Casimir inequalities for the spin-(½, 1, 1) Heisenberg chain with pendant triangles

Each cell n ∈ ℤ has spins aₙ, bₙ and cₙ of lengths ½, 1 and 1 (ħ = 1), and

H = Σₙ [2 aₙ·aₙ₊₁ + aₙ·bₙ + aₙ·cₙ + 3 bₙ·cₙ].

Bound the ground-state energy per cell, e, in exact rationals by adding angular momenta.

Bounds are rounded outwards (lower ones down, upper ones up). The gap and percentages come from the printed bounds.

Averaged over n, let x = ⟨aₙ·aₙ₊₁⟩, y = ⟨aₙ·bₙ + aₙ·cₙ⟩/2 and z = ⟨bₙ·cₙ⟩, so that e = 2x + 2y + 3z. A block here is two groups of spins, with one coupling inside each and one between them. The pairs in a group of total length A add up to [A(A + 1) − Σs(s + 1)]/2, and groups of lengths A ≥ B have a scalar product in [−B(A + 1), AB]. A block's lowest level, averaged over its images under the lattice's symmetries, is a linear inequality on the means, and a linear program combines these.

Single bonds give x ≥ −3/4, y ≥ −1 and z ≥ −2, so e ≥ −3/2 − 2 − 6 = −19/2 = −9.5.

Blocks of three spins:
- a₂·(a₁ + a₃) ≥ −½×(1 + 1), so x ≥ −1/2 (the last optimum had −3/4).
- (a₁ + b₁ + c₁)² ≥ 3/4 (spin ½ or more) puts its three pairs' sum at or above (3/4 − 3/4 − 2×2)/2, so 2y + z ≥ −2 (was −4).
Then e = 2x + (2y + z) + 2z ≥ −1 − 2 − 4 = −7. An optimal point is x = −1/2, y = 0, z = −2. Such blocks of four, five or six gain nothing in x, y and z alone.

All two-group blocks of up to six among seven consecutive spins (ordered a₁, b₁, c₁, a₂, …), with 10 unknowns, stay at −7.

From above, take products of blocks in which two groups at full length are coupled to their least total spin. The projection theorem gives the moments, and a bond between blocks has their product. Periods of 1, 2 and 3 cells were searched.
- Single spins, repeated every two cells: point a₁, c₁, c₂ up and b₁, a₂, b₂ down. Then x = −1/4, y = (−2×1/2 + 2×1/2)/4 = 0 and z = −1, so e ≤ −7/2 = −3.5.
- Pairs, repeated every two cells: couple a₁ with a₂ to a singlet, so that ⟨a₁·a₂⟩ = −3/4; couple b₁ with c₁ to a singlet, so that ⟨b₁·c₁⟩ = −2; likewise b₂ with c₂. Then x = (−3/4 + 0)/2 = −3/8, y = 0 and z = −2, so e ≤ −27/4 = −6.75.
- Up to five spins: nothing lower was found.

Numerically, locally translation-invariant density matrices on 8 spins certify e ≥ −7.00001 (0.7 s for the best cluster tried), and a matrix-product state of bond dimension 32 certifies e ≤ −6.886 (2 s). The gap between the rational bounds −7 and −27/4 is 0.250, about 3.6% of |e| ≈ 6.886.

The matrix-product state has x = −0.443, y = 0.000 and z = −2.000 (uncertified). Its excess over −7, which includes its own error, is the sum of each inequality's slack times its multiplier:

inequality | slack | multiplier | product
x ≥ −1/2 | 0.057 | 2 | 0.114
2y + z ≥ −2 | 0.000 | 1 | 0.000
z ≥ −2 | 0.000 | 2 | 0.000

These products, from the rounded means, add up to 0.114.

With coupling J on the z bonds, e = 2x + 2y + Jz. Other blocks then matter too:
- With b₁ + c₁ of length 0, 1 or 2, 4 a₁·(b₁ + c₁) + b₁·c₁ is at least 0 − 2 = −2, −4 − 1 = −5 or −6 + 1 = −5, so 8y + z ≥ −5.
- a₂·(a₁ + b₂ + c₂ + a₃) ≥ −½×(3 + 1), so x + y ≥ −1.
- a₂·(a₁ + b₂ + a₃) ≥ −½×(2 + 1), so 2x + y ≥ −3/2.

J | optimal x, y, z | e ≥
0 to 1 | −1/2, −1/2, −1 | −2 − J
1 to 8 | −1/2, 0, −2 | −1 − 2J